One electron on the bare nuclei of C₂H₅OP (SMILES O/C=C\P)

The 9 nuclei of C₂H₅OP are fixed by this idealized Z-matrix, in bohr and degrees:
O1
C2 O1 2.6
C3 C2 2.55 O1 126
P4 C3 3.5 C2 121 O1 0
H5 O1 1.85 C2 107 C3 −5
H6 C2 2.05 O1 111 H5 175
H7 C3 2.05 C2 119 O1 180
H8 P4 2.7 C3 98 C2 −170
H9 P4 2.7 C3 98 C2 −75
One nonrelativistic electron in ℝ³ has H = −½Δ − Σ Zᵢ/rᵢ in atomic units. We enclose the deepest levels of this ion, C₂H₅OP³⁹⁺.

Bounds are rounded outwards (lower ones down, upper ones up). Percentages come from the printed numbers.

Near a nucleus Z, the other 8 attract by Φ + U₁ + U₂ + …, where the multipole Uₗ has the angular mean square (Mₗrˡ)²/(2l+1), so M₁ is the field. Its 1s level should be near e = −Z²/2 − Φ. Distances are shown rounded, but all sums use them unrounded.
O1: Φ = 6/2.6 + 6/4.59 + 15/5.95 + 1/1.85 + 1/3.84 + 1/6.40 + 1/8.35 + 1/6.26 ≈ 7.373, so e ≈ −39.373. The fields, 0.89 from C2, 0.42 from P4, 0.29 from H5, 0.28 from C3 and 4 more, combine to M₁ = 1.56; M₂ = 0.378 and M₃ = 0.182.
P4: Φ = 8/5.95 + 6/5.29 + 6/3.5 + 1/4.81 + 1/7.22 + 1/4.86 + 2×1/2.7 ≈ 5.487, so e ≈ −117.987. The fields, 0.49 from C3, 0.23 from O1, 0.21 from C2, 0.14 from H8 and 4 more, combine to M₁ = 0.901; M₂ = 0.156 and M₃ = 0.058.

Cutting space into disjoint balls and their exterior, with Neumann conditions, lowers every level. For a nucleus alone in a ball of radius d, the slopes of hydrogen's regular s and p solutions at Zd give floors, in units of Z²: P (d = 1) has its first two levels above −0.501×225 and −0.126×225; O (d = 1) has its first two levels above −0.501×64 and −0.159×64; C (d = 0.7) has no level under −0.522×36; H (d = 0.6) has no level under −2.557. In P4's ball the others attract by at most Σ Z/(distance − 1) ≈ 8/4.95 + 6/4.29 + 6/2.5 + 1/3.81 + 1/6.22 + 1/3.86 + 2×1/1.7, which rounds up to 7.3. The exterior's potential is harmonic, so it is lowest on some ball's surface. For each ball, here are that attraction, the floors under its first two levels, and the floor under the potential on its surface.
ball | others | first | second | surface
O1 | 10.5 | −42.6 | −20.7 | −18.5
C2, C3 | 12.5 | −31.3 | – | −21.1
P4 | 7.3 | −120.1 | −35.7 | −22.3
H5 (the worst H) | 14.2 | −16.8 | – | −15.9
So at most 2 levels lie under ρ = −35.7, set by P4's second level, and the ground energy is at least −120.1, against −800 for the united atom. The balls tried give no ρ a full hartree above the 1s levels of C, so those aren't enclosed.

With that count, Temple's lower bound lies about σ²/(−35.7 − e) under the energy of a trial function with variance σ². A plain 1s has σ² ≈ M₁²/Z² + 9M₂²/2Z⁴ + 45M₃²/Z⁶. The factor 1 + Σ Uₗ(1/(lZ²) + r/((l+1)Z)), over l ≤ L, cancels those multipoles and gains about 9M₁²/4Z⁴ + 15M₂²/2Z⁶ + 525M₃²/8Z⁸.
O1: σ² ≈ 1.56²/64 + 0.378²/910 + 0.182²/5825 ≈ 0.038, and with every remainder bounded it is at most 0.039, costing 0.039/3.67 = 0.011. Polarizing gains 0.0013 + 4.1×10⁻⁶ + 1.3×10⁻⁷, and leaves σ² ≤ 0.00022, 2.2×10⁻⁵, 1.5×10⁻⁵ for L = 1, 2, 3.
P4: σ² ≈ 0.901²/225 + 0.156²/11250 + 0.058²/253125 ≈ 0.0036, and with every remainder bounded it is at most 0.0037, costing 0.0037/82.3 = 4.5×10⁻⁵. Polarizing gains 3.6×10⁻⁵ + 1.6×10⁻⁸ + 8.6×10⁻¹¹, and leaves σ² ≤ 2.4×10⁻⁶, 2.4×10⁻⁸, 9.5×10⁻⁹ for L = 1, 2, 3.

Lehmann's method treats the 2 functions together: if (H−λ)(H−ρ) is negative on the span of m of them, m levels lie between λ and ρ. Terms between sites are bounded by Cauchy–Schwarz. This and Ritz's upper bounds take 0.2 s of interval arithmetic. The table has each level's enclosure without polarization, its widths before rounding as L grows, and the best enclosure.
level | near | L=0 | widths at L=1, 2, 3 | best | width/Φ
1 | P4 | [−117.986912, −117.986867] | 3×10⁻⁸, 3×10⁻¹⁰, 1×10⁻¹⁰ | [−117.986903428, −117.986903427] | 2×10⁻⁸%
2 | O1 | [−39.384, −39.373] | 6×10⁻⁵, 5×10⁻⁶, 3×10⁻⁶ | [−39.374630, −39.374625] | 7×10⁻⁵%

To more digits O1's e is in [−39.3732760, −39.3732759], so level 2 lies between 0.00134 and 0.00136 below it. The balls' −120.1 was 1.8% too low.